Stretching zero-point energy of BrCN

Consider the 2 bonds of BrCN, leaving out all other motion: 1 is C–Br (1.793 Å, a = 1.7 Å⁻¹); 2 is C–N (1.153 Å, a = 2.18 Å⁻¹). With Δrᵢ a bond's extension and aᵢ its Morse parameter, let xᵢ = aᵢΔrᵢ ∈ ℝ, pᵢ = −i∂/∂xᵢ and yᵢ = 1 − exp(−xᵢ). Wilson's kinetic matrix and B3LYP/def2-TZVPP force constants, rounded and without couplings under 0.4%, give symmetric matrices g and f. In cm⁻¹, H = p·gp + y·fy, with

p·gp = 4.677p₁² + 12.4p₂² − 10.41p₁p₂,
y·fy = 36770y₁² + 100900y₂² + 2743y₁y₂.

Bound its lowest eigenvalue E. All claims are about this model, not about experiment.

Bounds, including any figure marked "at least" or "at most", are rounded outwards (lower ones down, upper ones up); within lower bounds, ε and d·η/2 are rounded up, and the bonds' energies down, while the full N is shrunk slightly. The percentages below come from the printed numbers.

Uncoupled, each bond would be a Morse oscillator with energy √(gᵢᵢfᵢᵢ) − gᵢᵢ/4, in all 413.527 + 1115.453 = 1528.980. Since |2gᵢⱼpᵢpⱼ| ≤ ε(gᵢᵢpᵢ² + gⱼⱼpⱼ²) for ε = |gᵢⱼ|/√(gᵢᵢgⱼⱼ), and likewise for f, paying for the cross terms leaves the shares (0.316, 0.316) of the gᵢᵢ and (0.977, 0.977) of the fᵢᵢ. So E ≥ 230.05 + 620.52 = 850.57, and with one quantum in bond 1 the next level is at least 1308.45.

Completing a square with any vector field F(x) gives p·gp ≥ div F − F·g⁻¹F. Take F = N(y − η) for a matrix N with diagonal d, so that div F = Σdᵢ(1 − yᵢ), and put η = f⁻¹d/2. What remains is a quadratic form, and

E ≥ tr N − d·η/2 whenever f − Nᵀg⁻¹N ⪰ 0.

For N = diag(165.5, 753.5) that matrix has the pivots 25800, 20.2, and E ≥ 919 − 1.58. The choice N = √(gf) makes the matrix vanish. Its trace is half the sum of the harmonic frequencies 588.8, 2299.7, which before their rounding is at least 1444.26. It has d = (348.52, 1095.74) and η = (0.00454, 0.00537), whose unrounded values give d·η/2 ≤ 3.74. A rounded version that passes the test exactly is N = [348.51, −359.19; −120.74, 1095.73], which gives 1440.50.

From above, take the product of exp(−bᵢ(1 − mᵢ)xᵢ + bᵢyᵢ), with b = (88.67, 90.21) and means ⟨y⟩ = m = (0.00544, 0.00547). Its energy is 762.47 (kinetic) + 762.41 (variances) + 4.19 (m·fm). Ritz's method multiplies it by polynomials in y. Each distance below is to the best opposite bound, 1440.52 or 1440.68, relative to the anharmonic correction 3.74.

method | bound | distance | time
N diagonal | ≥ 917.42 | 14000% | 30 ms
N full (4 entries) | ≥ 1440.52 | 4.3% | 2 ms
degree 0 (1 function) | ≤ 1529.1 | 2370% | 10 ms
degree 2 (6 functions) | ≤ 1448.3 | 208% | 20 ms
degree 4 (15 functions) | ≤ 1441.47 | 25% | 20 ms
degree 6 (28 functions) | ≤ 1440.78 | 7.0% | 20 ms
degree 8 (45 functions) | ≤ 1440.69 | 4.5% | 20 ms
degree 12 (91 functions) | ≤ 1440.68 | 4.3% | 20 ms

Temple's inequality cannot start, since 1308.45 is 132 below the trial energy. So 1440.52 ≤ E ≤ 1440.68 for BrCN, and the uncoupled value is too high by at least 88.

Relative to the diagonal, bonds 1 and 2 are coupled by −0.683 in g and 0.023 in f, and their y's have correlation −0.360 in the Ritz state. Ignoring it costs at most 530 from below (N diagonal) and at most 89 from above (a product).

Gaps and ratios use the printed bounds unless stated. Intermediate decimals and uncertified values are each rounded from full precision. The final lower bound is that of the full N, kept to eight decimals. The rounded N that is printed proves less.